An interlayer exciton

The carriers' planes are d = 10 apart, so v = 1/√(r² + 100). In excitonic units the relative motion in the continuum plane has H = −½∇² + V, with V = −v. Enclose E, the second level with angular momentum m = 2.

Bounds are rounded outwards (lower ones down, upper ones up), and coefficients so as to lower each tangent and raise the parabola. Gaps and percentages come from the printed numbers.

On radial functions, with measure r dr, H = −½(d²/dr² + (1/r)d/dr) + 2/r² + V. Near 0, v ≈ 0.1 − 0.0005r², and far out v ≈ 1/r − 50/r³. Since V ≥ −1/r, the Coulomb level with one node, n = 7/2, gives E ≥ −1²/(2·3.5²) = −2/49. V is convex in 1/r, so it lies above its tangent at r = 18, −0.01146 − 0.668/r. Hence E ≥ −0.01146 − 0.668²/(2·3.5²) ≥ −0.02968. V is concave in r², so it lies below the parabola −0.04585 + 0.00001582r² that touches at r = 30. Its frequency is ω = √0.00003164, so E ≤ −0.04585 + 5ω ≤ −0.01772.

Some values, each from the unrounded v:
r | r·v | V | tangent | parabola
0.8 | 0.0797 | −0.0997 | −0.846 | −0.0458
3 | 0.287 | −0.0958 | −0.234 | −0.0457
7 | 0.573 | −0.0819 | −0.107 | −0.0451
10 | 0.707 | −0.0707 | −0.0783 | −0.0443
20 | 0.894 | −0.0447 | −0.0449 | −0.0395
30 | 0.949 | −0.0316 | −0.0337 | −0.0316
40 | 0.970 | −0.0243 | −0.0282 | −0.0205
70 | 0.990 | −0.0141 | −0.0210 | 0.0317
100 | 0.995 | −0.00995 | −0.0181 | 0.112

Temple's E ≥ ⟨H⟩ − variance/(ρ − ⟨H⟩) needs a floor ρ under all but two levels of m = 2. The tangent at r = 26, with n = 9/2, gives −0.00463 − 0.8131²/(2·4.5²) ≥ −0.02096. That is used as ρ.

Lehmann's and Ritz's bounds from r² (1 + αr)exp(−αr), with a geometric sequence of α chosen afresh in each row. The moments (uncertified) are Ritz's, and the variance is that of the mixture with the highest Temple bound. Gaps are relative to the binding at the best upper bound.
functions | first α | ratio | ⟨r⟩ | ⟨v⟩ | variance | lower | upper | gap/binding | seconds, given the α
2 | 0.17 | 1.2 | 30.5 | 0.0355 | 6.0e-6 | −0.0261 | −0.0242 | 0.077 | 0.006
3 | 0.2 | 1.2 | 27.4 | 0.0388 | 1.2e-7 | −0.024659 | −0.024626 | 0.0013 | 0.007
4 | 0.2 | 1.2 | 27.1 | 0.0392 | 1.0e-7 | −0.024656 | −0.024632 | 9.7e-4 | 0.008
6 | 0.2 | 1.2 | 27.0 | 0.0392 | 3.8e-9 | −0.02463583 | −0.02463497 | 3.5e-5 | 0.01
9 | 0.1 | 1.2 | 27.0 | 0.0393 | 1.9e-10 | −0.024635187 | −0.024635136 | 2.1e-6 | 0.01
13 | 0.08 | 1.2 | 27.0 | 0.0393 | 2.3e-13 | −0.024635139094 | −0.024635139033 | 2.5e-9 | 0.02

So −0.024635139094 ≤ E ≤ −0.024635139033. Half of the variance comes from r < 12 with two functions, and from r < 4.3 with 13. Relative to the binding energy, the earlier lower bounds fall short of the best upper one by 66% (Coulomb) and 20% (tangent).

Varying d:
d | tangent | parabola | lower | upper
3.5 | −0.03813 | −0.01961 | −0.034021 | −0.034020
7 | −0.03334 | −0.01869 | −0.028138 | −0.028137
10 | −0.02968 | −0.01772 | −0.024636 | −0.024635
14 | −0.02575 | −0.0164 | −0.021256 | −0.021255
28 | −0.01759 | −0.01272 | −0.014697 | −0.014696